Contact forces on a line: energy bounds for AAB, AAC and AABC with masses 2 : 1 : 1

Particles on a continuous line, at zero total momentum, have H = Σpᵢ²/2mᵢ − Σgᵢⱼ δ(xᵢ − xⱼ), with ħ = 1, masses m_A = 2, m_B = 1 and m_C = 1, and couplings g_AA = 0, g_AB = 1, g_AC = 1 and g_BC = 1. Like particles are bosons. Bound the bottom E of the spectrum of AAB, AAC and AABC, and test its stability.

Bounds given as decimals are rounded outwards (lower ones down, upper ones up), and decimal values of ε down. Percentages come from the printed numbers.

Pairs. If the kinetic energy is shared out as Σaᵢⱼpᵢⱼ², with pᵢⱼ conjugate to xᵢ − xⱼ, each attractive pair contributes at least −g²/4a. With μ the reduced mass, the naive a = 1/[2μ(N − 1)], for N particles, drops the pairs' overall motion, and Hall and Post's a = (mᵢ + mⱼ)/(2μΣm) does not. Their optimized version also mixes spectators' momenta into each pᵢⱼ (particles are numbered alphabetically). Percentages are gaps to the best upper bound, relative to its size.
For AAB, the attractive pairs AB get a = 3/8 and E ≥ 2 × (−2/3) = −4/3 (85%), or a = 9/20 and E ≥ 2 × (−5/9) = −10/9 (54%). With p₁₃ = (p₁ − p₃)/2 − (2/17)p₂, the shares can be a = 0.65414, rounded down, and E ≥ −0.7644 (5.9%).
For AAC, the attractive pairs AC get a = 3/8 and E ≥ 2 × (−2/3) = −4/3 (85%), or a = 9/20 and E ≥ 2 × (−5/9) = −10/9 (54%). With p₁₃ = (p₁ − p₃)/2 − (2/17)p₂, the shares can be a = 0.65414, rounded down, and E ≥ −0.7644 (5.9%).
For AABC, the attractive pairs AB, AC and BC get a = (1/4, 1/4, 1/3) and E ≥ 2 × (−1) + 2 × (−1) − 3/4 = −19/4 (100%), or a = (3/8, 3/8, 1/3) and E ≥ 2 × (−2/3) + 2 × (−2/3) − 3/4 = −41/12 (44%). With p₁₃ = (p₁ − p₃)/2 − (2/67)p₂ + (7/134)p₄, p₁₄ = (p₁ − p₄)/2 − (2/67)p₂ + (7/134)p₃ and p₃₄ = (p₃ − p₄)/2, the shares can be a = (0.44507, 0.44507, 0.45706), rounded down, and E ≥ −2.794 (18%).

Orderings. Cut space into the orderings of the particles, and split each contact's g into shares y and y′ for the two orderings that meet there. In one ordering, give the particles numbers u that step up by y from left to right. Completing the squares |∂ᵢΨ + 2mᵢuᵢΨ|², with Σmu shifted to 0, absorbs those shares and leaves the energy ε = −2[Σmu² − (Σmu)²/Σm], so E ≥ min ε. One choice is y = g/2. Another is Barta's, 2mᵢuᵢ = −∂ᵢ ln ψ for ψ = exp(−Σκᵢⱼ|xᵢ − xⱼ|) with κ = μg, and then ε is ψ's local energy. Mirror images are counted together.
For AAB, κ = 0 (AA) and 2/3 (AB).
ordering | ε for y = g/2 | 2mu from ψ | its ε
AAB | −2/5 | −2/3, −2/3, 4/3 | −10/9
ABA | −2 | −2/3, 0, 2/3 | −2/9
Halving is limited by ABA, where u = (0, 1/2, 1) and E ≥ −2[9/4 − (5/2)²/5] = −2 (177%). Barta's choice is limited by AAB, and gives E ≥ −10/9 (54%).
For AAC, κ = 0 (AA) and 2/3 (AC).
ordering | ε for y = g/2 | 2mu from ψ | its ε
AAC | −2/5 | −2/3, −2/3, 4/3 | −10/9
ACA | −2 | −2/3, 0, 2/3 | −2/9
Halving is limited by ACA, where u = (0, 1/2, 1) and E ≥ −2[9/4 − (5/2)²/5] = −2 (177%). Barta's choice is limited by AAC, and gives E ≥ −10/9 (54%).
For AABC, κ = 0 (AA), 2/3 (AB), 2/3 (AC) and 1/2 (BC).
ordering | ε for y = g/2 | 2mu from ψ | its ε
AABC | −7/4 | −4/3, −4/3, 5/6, 11/6 | −35/12
AACB | −7/4 | −4/3, −4/3, 5/6, 11/6 | −35/12
ABAC | −11/3 | −4/3, −1/2, 0, 11/6 | −9/4
ABCA | −19/4 | −4/3, −1/2, 1/2, 4/3 | −41/36
ACAB | −11/3 | −4/3, −1/2, 0, 11/6 | −9/4
BAAC | −1 | −11/6, 0, 0, 11/6 | −121/36
Halving is limited by ABCA, where u = (0, 1/2, 1, 3/2) and E ≥ −2[23/4 − (9/2)²/6] = −19/4 (100%). Barta's choice is limited by BAAC, and gives E ≥ −121/36 (41%).

Best shares. Maximizing min ε, with y + y′ ≥ g at each contact, is a convex problem, whose solution is rounded here. The last column compares its multipliers with the orderings' probabilities in the best one-term trial state, each rounded so that they add up to 1. For AAB:
ordering | y | ε | probability
AAB | 0, 0.69 | −0.7618 | 0.691 / 0.592
ABA | 0.31, 0.31 | −0.7688 | 0.309 / 0.408
So E ≥ −0.7688, and with six decimals in y, E ≥ −0.7640 (5.8%, 0.04 s).
For AAC:
ordering | y | ε | probability
AAC | 0, 0.69 | −0.7618 | 0.691 / 0.592
ACA | 0.31, 0.31 | −0.7688 | 0.309 / 0.408
So E ≥ −0.7688, and with six decimals in y, E ≥ −0.7640 (5.8%, <0.01 s).
For AABC:
ordering | y | ε | probability
AABC | 0, 0.65, 0.5 | −2.410 | 0.159 / 0.139
AACB | 0, 0.65, 0.5 | −2.410 | 0.159 / 0.139
ABAC | 0.22, 0.35, 0.73 | −2.418 | 0.172 / 0.180
ABCA | 0.27, 0.5, 0.27 | −2.414 | 0.141 / 0.192
ACAB | 0.22, 0.35, 0.73 | −2.418 | 0.172 / 0.180
BAAC | 0.78, 0, 0.78 | −2.434 | 0.197 / 0.170
So E ≥ −2.434, and with six decimals in y, E ≥ −2.418 (1.8%, 0.03 s).

Upper bounds. The state exp(−Σ c × gap between neighbours) is continuous if each rate c depends only on the two groups that the gap separates, and an ordering then has weight Π1/c, as does its mirror image.
For AAB, ψ has c = 2/3 (A|AB) and 4/3 (B|AA), and the weighted mean of its ε gives E ≤ −2/3. Rates (0.87, 1.2) give −0.7117, and a sum of six such terms gives −0.7220 (0.1 s).
For AAC, ψ has c = 2/3 (A|AC) and 4/3 (C|AA), and the weighted mean of its ε gives E ≤ −2/3. Rates (0.87, 1.2) give −0.7117, and a sum of six such terms gives −0.7220 (0.1 s).
For AABC, ψ has c = 4/3 (A|ABC), 11/6 (B|AAC), 11/6 (C|AAB), 8/3 (AA|BC) and 11/6 (AB|AC), and the weighted mean of its ε gives E ≤ −2.285. Rates (1.6, 1.7, 1.7, 2.6, 2) give −2.356, and a sum of six such terms gives −2.376 (1.1 s).

Result. The same method bounds the fragments, whose energies are the break-up thresholds. For AAB, −0.7640 ≤ E ≤ −0.7220. The thresholds obey E(AB) ≥ −1/3 and E(AA) ≥ 0, so AAB is stable by at least 0.38. For AAC, −0.7640 ≤ E ≤ −0.7220. The thresholds obey E(AC) ≥ −1/3 and E(AA) ≥ 0, so AAC is stable by at least 0.38. For AABC, −2.418 ≤ E ≤ −2.376. The thresholds obey E(ABC) ≥ −1.223, E(AAB) ≥ −0.764, E(AAC) ≥ −0.764 and E(AC) + E(AB) ≥ −0.667, and the rest are no lower than the last, so AABC is stable by at least 1.1.